Frustrating spins 1 on a 9-site fragment of the face-centred cubic lattice

All 9 sites have spin s = 1. H = Σ J Sᵢ·Sⱼ over 11 bonds:
J = 1 on 1–2, 2–3, 3–4, 4–7, 5–8, 5–9, 6–7, 6–9
J = x on 1–3, 4–6, 8–9
As x rises from 0, bound the first point x* at which the ground state's total spin changes.

Bounds are rounded outwards (lower ones down, upper ones up), and the intercepts and slopes of the states' lines are rounded up. Percentages come from the printed bounds.

Write H = A + xB. For x ≤ 0, Lieb–Mattis applies to the sublattices {1,3,7,8,9} and {2,4,5,6}, of spins 5×1 = 5 and 4×1 = 4, so S = 1. Let E be the lowest energy with S = 1, and F that of the other 9 sectors. Certified diagonalization (0.7 s) gives, at x = 0:
S | multiplets | energy ≥ | slope ⟨B⟩ ≤
0 | 232 | −11.221 | 2.243
1 | 603 | −11.433 | 2.538
2 | 750 | −10.512 | 2.587
3 | 672 | −9.155 | 2.604
4 | 468 | −7.342 | 2.522
The 5 sectors left out have energy ≥ −5.122.

Split B into solvable pieces:
  S₁·S₃ ≥ −1×(1 + 1) = −2; likewise S₈·S₉
  S₄·S₆ ≥ −1×(1 + 1) = −2
So B ≥ −2×2 − 2 = −6. By Weyl, F ≥ −11.221 − 6x while E's state at x = 0 gives E ≤ −11.432 + 2.538x, so x* ≥ 0.211/8.538 ≥ 0.0247.

E and F are concave, so they lie above their chords and below their states' lines ⟨A⟩ + x⟨B⟩. The spin holds while one of E's lines is under F's chords, and has changed once one of F's lines is under E's chords. A coarse scan first finds the spin changed at x = 1, so start there.
x = 1: E ≥ −10.028 with line −8.67 − 1.357x, and F ≥ −10.336 (S = 0) with line −7.977 − 2.358x.
  −11.432 + 2.538x minus F's chord is −0.211 at 0 and 1.442 at 1, so x* ≥ 1×0.211/1.653 ≥ 0.12.
  −7.977 − 2.358x minus E's chord is 3.456 at 0 and −0.307 at 1, so x* ≤ 1×3.456/3.763 ≤ 0.92.
x = 0.5: E ≥ −10.296 with line −11.23 + 1.87x, and F ≥ −10.253 (S = 0) with line −11.017 + 1.532x.
  [0, 0.5] is safe: at worst, where two of E's lines meet at 0.202/0.668, −10.664 < −10.636.
  −11.23 + 1.87x minus F's chord is −0.042 at 0.5 and 0.976 at 1, so x* ≥ 0.5 + 0.5×0.042/1.018 ≥ 0.52.
  −7.977 − 2.358x minus E's chord is 1.14 at 0.5 and −0.307 at 1, so x* ≤ 0.5 + 0.5×1.14/1.447 ≤ 0.90.
x = 0.7: E ≥ −9.992 with line −10.716 + 1.036x, and F ≥ −10.007 (S = 0) with line −10.554 + 0.785x.
  −11.23 + 1.87x minus F's chord is −0.042 at 0.5 and 0.086 at 0.7, so x* ≥ 0.5 + 0.2×0.042/0.128 ≥ 0.56.
  −10.554 + 0.785x minus E's chord is 0.1345 at 0.5 and −0.0125 at 0.7, so x* ≤ 0.5 + 0.2×0.1345/0.147 ≤ 0.69.
x = 0.6: E ≥ −10.123 with line −11.052 + 1.55x, and F ≥ −10.112 (S = 0) with line −10.869 + 1.264x.
  [0.5, 0.6] is safe: at worst, at 0.6, −10.122 < −10.112.
  −11.052 + 1.55x minus F's chord is −0.01 at 0.6 and 0.04 at 0.7, so x* ≥ 0.6 + 0.1×0.01/0.05 ≥ 0.620.
  −10.554 + 0.785x minus E's chord is 0.04 at 0.6 and −0.0125 at 0.7, so x* ≤ 0.6 + 0.1×0.04/0.0525 ≤ 0.677.
x = 0.65: E ≥ −10.051 with line −10.9113 + 1.3239x, and F ≥ −10.053 (S = 0) with line −10.7487 + 1.0705x.
  −10.9113 + 1.3239x minus F's chord is −0.00496 at 0.6 and 0.002235 at 0.65, so x* ≥ 0.6 + 0.05×0.00496/0.007195 ≥ 0.634.
  −10.7487 + 1.0705x minus E's chord is 0.0166 at 0.6 and −0.001875 at 0.65, so x* ≤ 0.6 + 0.05×0.0166/0.018475 ≤ 0.645.
x = 0.64: E ≥ −10.0644 with line −10.9434 + 1.3736x, and F ≥ −10.0639 (S = 0) with line −10.777 + 1.1144x.
  [0.6, 0.64] is safe: at worst, at 0.64, −10.0642 < −10.0639.
  −10.9434 + 1.3736x minus F's chord is −0.000396 at 0.64 and 0.00244 at 0.65, so x* ≥ 0.64 + 0.01×0.000396/0.002836 ≥ 0.6413.
  −10.777 + 1.1144x minus E's chord is 0.000616 at 0.64 and −0.00164 at 0.65, so x* ≤ 0.64 + 0.01×0.000616/0.002256 ≤ 0.6428.

So 0.6413 ≤ x* ≤ 0.6428. The width is 0.23% of the lower end, and Weyl's bound reached 3.9% of that end. To first order in x, S = 0 would cross at (−11.221 + 11.433)/(2.538 − 2.243) ≈ 0.719. Classical spins start to cant near 0.500. Further diagonalization finds a ground state with S = 0 at x = 0.645, 1, 1.5 and 2; S = 1 at x = 3, 5 and 10.